Exact dimer ground states of the spin-(5/2, 5/2, 1) bond-alternating diamond chain

Each cell n ∈ ℤ has spins aₙ, bₙ and cₙ of lengths 5/2, 5/2 and 1 (ħ = 1), in that order. With Tₙ = aₙ + bₙ,

H = D + λV, D = Σₙ 0.5 Tₙ², V = Σₙ [cₙ·Tₙ₊₁ + 2 cₙ·Tₙ].

Singlets on these dimers have energy 0. Bracket the range −λ₋ ≤ λ ≤ λ₊ in which no state is lower.

Bounds are rounded outwards (lower ones down, upper ones up). Percentages come from the printed bounds.

If C is a spin, or a sum of spins, outside a dimer of total spin T, and has length at most ℓ, then −r T²/2 ≤ C·T ≤ ℓ T²/2, with r = 1 for ℓ = ½ and ℓ + 1 otherwise, the triplet being the worst case. H ≥ 0 as long as each dimer's term in D pays for its terms in λV.

For λ > 0, the terms of V, grouped by dimer, obey (cₙ₋₁ + cₙ)·Tₙ + cₙ·Tₙ ≥ −(3 + 2) Tₙ²/2, so λ₊ ≥ 1/5. H is also the sum of the translates of

0.5 T₂² + λ[c₁·T₂ + 2 c₂·T₂],

which on c₁…c₂ first turns negative at |λ| = 0.3333 for total spin 0, 0.2152 for 1, 0.5774 for 2 and 0.8333 for 3 (and no sooner for any other), so λ₊ ≥ 0.215.

Any state with ⟨λV⟩ < 0 wins once |λ| > ⟨D⟩/|⟨V⟩|. Trial states that gained little or nothing are left out. As a product state that repeats every two cells, couple a₁ with b₁ to a singlet, so that ⟨a₁·b₁⟩ = −35/4; couple a₂ + c₂ (spin 7/2) with b₂ to total spin 1, pointing down, so that ⟨a₂·b₂⟩ = −225/28, ⟨b₂·c₂⟩ = −45/14, ⟨aᶻ₂⟩ = −45/28, ⟨cᶻ₂⟩ = −9/14 and ⟨bᶻ₂⟩ = 5/4; point c₁ up. Per cell this has ⟨D⟩ = 5/14 and ⟨V⟩ = −25/28, so λ₊ ≤ 2/5. The best state of a finite run, with singlets and unpolarized lone spins elsewhere, gives λ₊ ≤ 1/4 on a₁b₁c₁ (total spin 0) and 0.2153 on c₁…c₂ (1). Sharing each term among its copies in a cluster, equally or optimally, gives these lower bounds on λ₊:

best cluster tried of each length | equal shares | optimized | short of 0.2153 by | time
c₁…c₂ | 0.2152 | 0.2152 | 0.046% | 0.02 s

So 0.2152 ≤ λ₊ ≤ 0.2153. The lower bound comes from the row c₁…c₂, and the upper from the finite run c₁…c₂, by separate certificates that are not printed.

For λ < 0, the terms of −V, grouped by dimer, obey −(cₙ₋₁ + cₙ)·Tₙ − cₙ·Tₙ ≥ −(2 + 1) Tₙ²/2, so λ₋ ≥ 1/3.

As a product state that repeats every cell, point a₁, b₁, c₁ up. Per cell this has ⟨D⟩ = 15 and ⟨V⟩ = 15, so λ₋ ≤ 1. Finite runs give λ₋ ≤ 1/2 on a₁b₁c₁ (total spin 2) and 1/3 on c₁…c₂ (3). So λ₋ = 1/3 exactly. The upper bound comes from the finite run c₁…c₂, by a separate certificate that is not printed.